A particle in a convex octagon

The vertices are A(7, 0), B(9, 0), C(10, 3), D(9, 7), E(6, 8), F(2, 5), G(1, 4) and H(0, 2). Bound the lowest eigenvalue λ of the continuum −∇² with hard walls.

Bounds are rounded outwards (lower ones down, upper ones up), and mean energies are rounded up. Gaps and errors come from the printed bounds.

Each side has a linear function d that vanishes on it, and a point's distance from it is d/|∇d|.

side | function | length | value at (6, 4) | length/distance
AB | d₁ = y | 2 | 4 | 1/2
BC | d₂ = y + 27 − 3x | √10 | 13 | 10/13
CD | d₃ = 43 − 4x − y | √17 | 15 | 17/15
DE | d₄ = 30 − x − 3y | √10 | 12 | 5/6
EF | d₅ = 3x + 14 − 4y | 5 | 16 | 25/16
FG | d₆ = x + 3 − y | √2 | 5 | 2/5
GH | d₇ = 2x + 2 − y | √5 | 10 | 1/2
HA | d₈ = 2x + 7y − 14 | √53 | 26 | 53/26

The area is S = 52.5, the perimeter P = 28.378, and the last column adds up to Q = 7.7369. As 29d₃ + 26d₅ + 19d₈ = 1345, the inradius is R ≤ 1345/(29√17 + 130 + 19√53) ≤ 3.468. With j = 2.4048255… the first zero of J₀, the classical inequalities for convex regions give:

name | inequality | bound
Hersch | λ ≥ (π/2R)² | 0.2051
Makai | λ ≥ (πP/4S)² | 0.1802
Faber–Krahn | λ ≥ πj²/S | 0.3460
Pólya–Szegő | λ ≤ j²Q/2S | 0.4262
Pólya | λ ≤ (πP/2S)² | 0.7210

Next, |∇ψ|² = (1/10)(∂xψ + 3∂yψ)² + (1/10)(3∂xψ − ∂yψ)². The longest chords in these directions are (54/23)×(1, 3) (between E and (84/23, 22/23)) and (20/7)×(3, −1) (between B and (3/7, 20/7)). On a chord t×v, the squared derivative along v costs at least π²/t², so λ ≥ π²(529/29160 + 49/4000) ≥ 0.2999.

Barta's bound is the infimum of −∇²φ/φ for a positive φ. With φ = d₂^0.8 d₃^0.2 d₄^0.6 d₅^0.6 d₆^0.3 d₇^0.3 d₈ that ratio is

1.6/d₂² + 2.72/d₃² + 2.4/d₄² + 6/d₅² + 0.42/d₆² + 1.05/d₇² − 3.52/(d₂d₃) + 12.48/(d₂d₅) + 1.92/(d₂d₆) + 3.36/(d₂d₇) − 1.6/(d₂d₈) − 1.68/(d₃d₄) + 1.92/(d₃d₅) + 0.36/(d₃d₆) + 0.84/(d₃d₇) + 6/(d₃d₈) − 6.48/(d₄d₅) − 0.72/(d₄d₆) − 0.36/(d₄d₇) + 27.6/(d₄d₈) − 2.52/(d₅d₆) − 3.6/(d₅d₇) + 26.4/(d₅d₈) − 0.54/(d₆d₇) + 3/(d₆d₈) + 1.8/(d₇d₈).

Exact Bernstein coefficients on 36 triangles show it to be at least 0.271. At (6.1, 4.5), where d = (4.5, 13.2, 14.1, 10.4, 14.3, 4.6, 9.7, 29.7), it is 0.2716. This bound is below Faber–Krahn's.

Crouzeix–Raviart elements prove λ₂ ≥ 0.853, so Temple's bound is mean − variance/(0.853 − mean). The trial states are d₁d₂d₃d₄d₅d₆d₇d₈ times a polynomial. The mean energy and variance below belong to the polynomial that is best for Temple, and Rayleigh's upper bound has its own.

degree | terms | mean | variance | Temple | Rayleigh | gap/Rayleigh | time
0 | 1 | 0.4529 | 0.1641 | 0.0427 | 0.4529 | 91% | 9 ms
1 | 3 | 0.4421 | 0.15052 | 0.0757 | 0.4417 | 83% | 10 ms
2 | 6 | 0.4269 | 0.13342 | 0.1137 | 0.4073 | 72% | 10 ms
4 | 15 | 0.4190 | 0.10788 | 0.1704 | 0.3929 | 57% | 20 ms
6 | 28 | 0.4177 | 0.0887 | 0.2139 | 0.3878 | 45% | 30 ms
8 | 45 | 0.418598 | 0.0736303 | 0.2490 | 0.3856 | 35% | 60 ms

Lehmann–Goerisch with 1126 quintic finite-element functions gives 0.3834915 ≤ λ ≤ 0.3834919. Measured from the latter, Temple's error at degree 8 is about 64 times Rayleigh's. At F, with 171.9°, ψ grows as r^1.05, but these polynomials as r².